Casimir bounds for Mn₁₄ as a hexacapped hexagonal bipyramid

All 14 sites are Mn²⁺ (s = 5/2). H = Σ J Sᵢ·Sⱼ over 36 bonds (model values, cm⁻¹):
J = 6 on 1–2, 1–6, 2–3, 3–4, 4–5, 5–6
J = 2 on 1–13, 1–14, 2–13, 2–14, 3–13, 3–14, 4–13, 4–14, 5–13, 5–14, 6–13, 6–14
J = 1 on 1–7, 1–12, 2–7, 2–8, 3–8, 3–9, 4–9, 4–10, 5–10, 5–11, 6–11, 6–12, 7–13, 8–14, 9–13, 10–14, 11–13, 12–14
Bound E₀, the lowest of its 7.8×10¹⁰ energies, by splitting H into solvable pieces.

Bounds are rounded outwards (lower ones down, upper ones up). Gaps, the slack and its shares come from the printed numbers.

If H is a sum of pieces, E₀ is at least the sum of their lowest eigenvalues. S(A) sums the spins on the sites A, so S(A)² = Σ s(s+1) + 2Σ Sᵢ·Sⱼ. Two such spins of sizes a and b, coupled to c (written a ⊗ b → c), have S(A)·S(B) = [c(c+1) − a(a+1) − b(b+1)]/2. Images are under the 12 symmetries generated by (2 6)(3 5)(7 12)(8 11)(9 10)(13 14) and (1 2)(3 6)(4 5)(8 12)(9 11).

Minimizing each bond, E₀ ≥ −6×6×(5/2)×(5/2 + 1) − 18×(5/2)×(5/2 + 1) − 12×2×(5/2)×(5/2 + 1) = −682.5. That would need S₁₃·S(1…7,9,11) = −9×8.75 = −78.75, below its minimum −58.75.

A star is a site with some of its neighbours. A linear program shares the couplings among stars:
  S₁·S(2,6,7,14) ≥ −(5/2)×(10 + 1) = −27.5 [12 images]
  S₁·S(2,6,13,14) ≥ −(5/2)×(10 + 1) = −27.5 [6 images]
  S₁₃·S(7,9,11) ≥ −(5/2)×(15/2 + 1) = −21.25; likewise S₁₄·S(8,10,12)
Pairs in several pieces get their full J: 6×1 = 6 on 1–2; 2×1 = 2 on 1–13 (and pairs equivalent by symmetry). So E₀ ≥ −12×27.5 − 6×27.5 − 2×21.25 = −537.5. No weights do better: ⟨Sᵢ·Sⱼ⟩ = −7.5 on 1–2; −6.25 on 1–7, 1–13; −85/12 on 7–13 (and images) obeys all such inequalities at this energy. But it makes S(1,2,7,13)² = 35 + 2×(−7.5 − 4×6.25 − 85/12) = −265/6, below its minimum 0.

Adding triangles and tetrahedra:
  0.5 S(1,2,7,13)² ≥ 0 [6 images]
  2 S₁·S(2,6) ≥ −2×(5/2)×(5 + 1) = −30; likewise S₂·S(1,3), S₃·S(2,4), S₄·S(3,5), S₅·S(4,6) and S₆·S(1,5)
  0.5 S(1,2,13)² ≥ 0.5×(1/2)×(3/2) = 0.375; likewise S(1,6,14)², S(2,3,14)², S(3,4,13)², S(4,5,14)² and S(5,6,13)²
Pairs in several pieces get their full J: 2×2 + 2×1 = 6 on 1–2; 2×1 = 2 on 1–13 (and pairs equivalent by symmetry). Subtract the squares' s(s+1) terms, 21×8.75 = 183.75. So E₀ ≥ −6×30 + 6×0.375 − 183.75 = −361.5. Bicliques such as S(13,14)·S(1…6) gain nothing.

S(A)², S(B)² and S(A)·S(B) commute, so mixed pieces are solvable too, bonded or not:
  (11/20) S(13,14)·S(1…6) + (7/10) S(1…6)² is least at 5 ⊗ 2 → 3: (11/20)×(−12) + (7/10)×6 = −12/5
  −(3/20) S₁·S(3,4,5,8,14) + (1/20) S(3,4,5,8,14)² is least at 5/2 ⊗ 7/2 → 6: −(3/20)×(35/4) + (1/20)×(63/4) = −21/40 [12 images]
  −(1/5) S₁·S(3,4,5,9,13) + (3/40) S(3,4,5,9,13)² is least at 5/2 ⊗ 5/2 → 5: −(1/5)×(25/4) + (3/40)×(35/4) = −19/32 [12 images]
  (7/20) S₁·S(2,6,7,13) + (3/40) S(2,6,7,13)² is least at 5/2 ⊗ 5 → 5/2: (7/20)×(−15) + (3/40)×30 = −3 [12 images]
  −(1/4) S₁·S(3,5,8,14) + (1/20) S(3,5,8,14)² is least at 5/2 ⊗ 6 → 17/2: −(1/4)×15 + (1/20)×42 = −33/20 [12 images]
  (1/4) S₁·S(2,6,13) + (1/20) S(2,6,13)² is least at 5/2 ⊗ 11/2 → 3: (1/4)×(−65/4) + (1/20)×(143/4) = −91/40 [12 images]
  (3/5) S₁·S(2,6) − (1/10) S(2,6)² is least at 5/2 ⊗ 5 → 5/2: (3/5)×(−15) − (1/10)×30 = −12 [6 images]
Pairs in several pieces get their full J: 7/5 + 2×3/5 + 4×7/20 + 4×1/4 + 4×3/20 + 4×1/10 = 6 on 1–2; 7/5 + 4×3/20 + 6×1/10 − 4×3/20 − 5×1/5 − 4×1/4 = 0 on 1–3; 7/5 − 4×3/20 − 4×1/5 = 0 on 1–4; 7/20 + 3×3/20 + 2×1/10 = 1 on 1–7; 2×3/20 + 1/10 − 3/20 − 1/4 = 0 on 1–8; 2×1/10 − 1/5 = 0 on 1–9; 11/20 + 7/20 + 1/4 + 5×3/20 + 7×1/10 − 3/20 − 1/5 − 1/4 = 2 on 1–13; 4×3/20 + 4×1/10 = 1 on 7–13 (and pairs equivalent by symmetry). Subtract the squares' s(s+1) terms, (183/10)×(35/4) = 1281/8. So E₀ ≥ −12/5 − 12×21/40 − 12×19/32 − 12×3 − 12×33/20 − 12×91/40 − 6×12 − 1281/8 = −6621/20.

Any state's mean energy bounds E₀ from above. A collinear state with 2, 4, 6…12 down frustrates 1–13, 1–14, 2–7, 2–8, 3–13, 3–14, 4–9, 4–10, 5–13, 5–14, 6–11, 6–12 and gives −6×37.5 − 6×12.5 − 12×6.25 + 6×6.25 + 6×12.5 = −262.5. In a coupled state Sᵢ acts as gᵢS(A) (projection theorem), with g = 1 at first. Joining A to B adds the energy K times the product S(A)·S(B), where K = Σ J gᵢgⱼ over the bonds between them:
  Align S(1,5) to 5: g = 1/2.
  Align S(2,4) to 5: g = 1/2.
  Align S(7,9,11) to 15/2: g = 1/3.
  Align S(8,10,12) to 15/2: g = 1/3.
  S(7,9,11) with S₁₃, 15/2 ⊗ 5/2 → 5: product (30 − 63.75 − 8.75)/2 = −21.25, K = 3×1×(1/3) = 1, energy −21.25; g scales by (63.75 − 21.25)/30 = 17/12 and −5/12.
  S(2,4) with S₃, 5 ⊗ 5/2 → 5/2: product (8.75 − 30 − 8.75)/2 = −15, K = 2×6×(1/2) = 6, energy −90; g scales by (30 − 15)/8.75 = 12/7 and −5/7.
  S(2,3,4) with S₆, 5/2 ⊗ 5/2 → 5: product (30 − 8.75 − 8.75)/2 = 6.25, K = 0, energy 0; g scales by 1/2 and 1/2.
  S(1,5) with S(2,3,4,6), 5 ⊗ 5 → 0: product (0 − 30 − 30)/2 = −30, K = 2×6×(3/7)×(1/2) + 2×6×(1/2)×(1/2) = 39/7, energy −1170/7.
  S(7,9,11,13) with S₁₄, 5 ⊗ 5/2 → 15/2: product (63.75 − 30 − 8.75)/2 = 12.5, K = 0, energy 0; g scales by (30 + 12.5)/63.75 = 2/3 and 1/3.
  S(7,9,11,13,14) with S(8,10,12), 15/2 ⊗ 15/2 → 0: product (0 − 63.75 − 63.75)/2 = −63.75, K = 3×1×(1/3)×(1/3) = 1/3, energy −21.25.
So E₀ ≤ −2×21.25 − 90 − 1170/7 = −4195/14, with S = 0.

method | certified E₀ | relative gap to −307.02
36 bonds | ≥ −682.50 | 122%
+ 1370 stars | ≥ −537.50 | 75%
+ 36 triangles and tetrahedra | ≥ −361.50 | 18%
+ 129 bicliques | ≥ −361.50 | 18%
67 pieces as above | ≥ −331.05 | 7.8%
best mixed pieces found on pairs, ≤ 6 connected sites, stars or bicliques (0.2 s) | ≥ −330.40 | 7.6%
SDP, ⟨O†O⟩ ≥ 0 for O linear in the spins (13 moments, <0.1 s) | ≥ −371.88 | 21%
SDP, O quadratic (412 moments, 0.4 s) | ≥ −309.13 | 0.69%
collinear | ≤ −262.50 | 15%
coupled | ≤ −299.64 | 2.4%
matrix-product state (80 multiplets kept, S = 11, 10 s) | ≤ −307.02 | 0

Uncertified ⟨Sᵢ·Sⱼ⟩, averaged over images, in the matrix-product state (coupled state in brackets): −7.18 (−7.14) on 1–2, 0.33 (0.00) on 1–7, −0.48 (0.00) on 1–13, −6.80 (−7.08) on 7–13. The last split's slack, −307.02 + 331.05 = 24.03, divides among its pieces by how far their means in that state (from unrounded correlations) exceed their minima:
piece | mean | minimum | share with images
0.35 S₁·S(2,6,7,13) + 0.075 S(2,6,7,13)² | −2.63 | −3 | 18%
−0.25 S₁·S(3,5,8,14) + 0.05 S(3,5,8,14)² | −1.28 | −1.65 | 18%
0.25 S₁·S(2,6,13) + 0.05 S(2,6,13)² | −1.91 | −2.275 | 18%
−0.2 S₁·S(3,4,5,9,13) + 0.075 S(3,4,5,9,13)² | −0.24 | −19/32 | 18%
−0.15 S₁·S(3,4,5,8,14) + 0.05 S(3,4,5,8,14)² | −0.26 | −0.525 | 13%
0.6 S₁·S(2,6) − 0.1 S(2,6)² | −11.54 | −12 | 11%
0.55 S(13,14)·S(1…6) + 0.7 S(1…6)² | −1.75 | −2.4 | 3%
Rounding makes the shares total 99%.